Temple's inequality for a three-term power-law potential in two dimensions

(a) A particle in two dimensions has H = −∇² + V with V = r²/2 + 6/r + 3/r² (ħ²/2m = 1). E₀ is its lowest energy with angular momentum ℓ = 1. Enclose E₀ from the mean and variance of H in simple states, with a proved bound on the next level.
(b) As in (a), with V = r²/2 + 6/r + 5/r² and ℓ = 2.

Bounds are rounded outwards (lower ones down, upper ones up), and energy variances are rounded up. Gaps and percentages come from the rounded numbers as printed.

(a) Writing ψ = re^(iθ)f(r) makes f a radial function in 4 dimensions, with ∇²f = f″ + 3f′/r and weight r³.

Let E₁ be the next level in this sector. The isotonic potential V₀ = 9r²/25 + 3/r² has levels eₙ = (3/5)(4n + 6). Since
  r(V − V₀ − 25/8) = 7r³/50 − 25r/8 + 6 = (r − 5/2)²(7r/50 + 8/15) + (1/6)(r − 4)² ≥ 0
min–max gives E₁ ≥ 6 + 25/8 = 73/8.

If E₁ ≥ ρ, then (H − E₀)(H − ρ) ≥ 0, so a state of mean energy η < ρ and variance σ² gives Temple's bounds η − σ²/(ρ − η) ≤ E₀ ≤ η. Take ρ = 73/8.

For f = φ = r⁵ e^(−3r), (H + 9)f = (r²/2 + 45/r − 32/r²)φ. Averaging over the normalized φ², ⟨rⁿ⁺¹⟩/⟨rⁿ⟩ = (n + 14)/6, so ⟨1/r⁴⟩ = 54/715, ⟨1/r³⟩ = 18/143, ⟨1/r²⟩ = 3/13, ⟨1/r⟩ = 6/13, ⟨r⟩ = 7/3, ⟨r²⟩ = 35/6 and ⟨r⁴⟩ = 1190/27. Then
  (f, (H + 9)f) = ⟨r²/2 + 45/r − 32/r²⟩ = 35/12 + 270/13 − 96/13 = 2543/156
  ‖(H + 9)f‖² = ⟨r⁴/4 + 45r − 32 + 2025/r² − 2880/r³ + 1024/r⁴⟩ = 595/54 + 105 − 32 + 6075/13 − 51840/143 + 55296/715 = 790453/2970
so η = −9 + 2543/156 = 1139/156 and σ² = 790453/2970 − (2543/156)² < 0.414. Thus E₀ ≥ 1139/156 − 0.414/(73/8 − 1139/156) > 7.074.

So 7.074 ≤ E₀ ≤ 7.302, a gap of 15% of the height above the bottom of the well (1.52). Numerically (uncertified) E₀ ≈ 7.2658. On the same scale the lower bound misses it by 13%, and the upper by 2.4%. Weinstein's η − σ, which is first order in σ, gives only E₀ ≥ 6.657 for this state.

(b) Writing ψ = r²e^(2iθ)f(r) makes f a radial function in 6 dimensions, with ∇²f = f″ + 5f′/r and weight r⁵.

The isotonic potential V₀ = 4r²/9 + 5/r² has levels eₙ = (2/3)(4n + 8). Since
  r(V − V₀ − 7/3) = r³/18 − 7r/3 + 6 = (r − 4)²(r/18 + 23/72) + (1/8)(r − 8/3)² ≥ 0
min–max gives E₁ ≥ 8 + 7/3 = 31/3.

Take ρ = 31/3.

For f = φ = r⁵ e^(−3r), (H + 9)f = (r²/2 + 51/r − 40/r²)φ. Averaging over the normalized φ², ⟨rⁿ⁺¹⟩/⟨rⁿ⟩ = (n + 16)/6, so ⟨1/r⁴⟩ = 18/455, ⟨1/r³⟩ = 36/455, ⟨1/r²⟩ = 6/35, ⟨1/r⟩ = 2/5, ⟨r⟩ = 8/3, ⟨r²⟩ = 68/9 and ⟨r⁴⟩ = 646/9. Then
  (f, (H + 9)f) = ⟨r²/2 + 51/r − 40/r²⟩ = 34/9 + 102/5 − 48/7 = 5456/315
  ‖(H + 9)f‖² = ⟨r⁴/4 + 51r − 40 + 2601/r² − 4080/r³ + 1600/r⁴⟩ = 323/18 + 136 − 40 + 15606/35 − 29376/91 + 5760/91 = 351367/1170
so η = −9 + 5456/315 = 2621/315 and σ² = 351367/1170 − (5456/315)² < 0.31. Thus E₀ ≥ 2621/315 − 0.31/(31/3 − 2621/315) > 8.166.

So 8.166 ≤ E₀ ≤ 8.321, a gap of 7.4% of the height above the bottom of the well (2.10). Numerically (uncertified) E₀ ≈ 8.2754. On the same scale the lower bound misses it by 5.2%, and the upper by 2.2%. Weinstein's η − σ, which is first order in σ, gives only E₀ ≥ 7.763 for this state.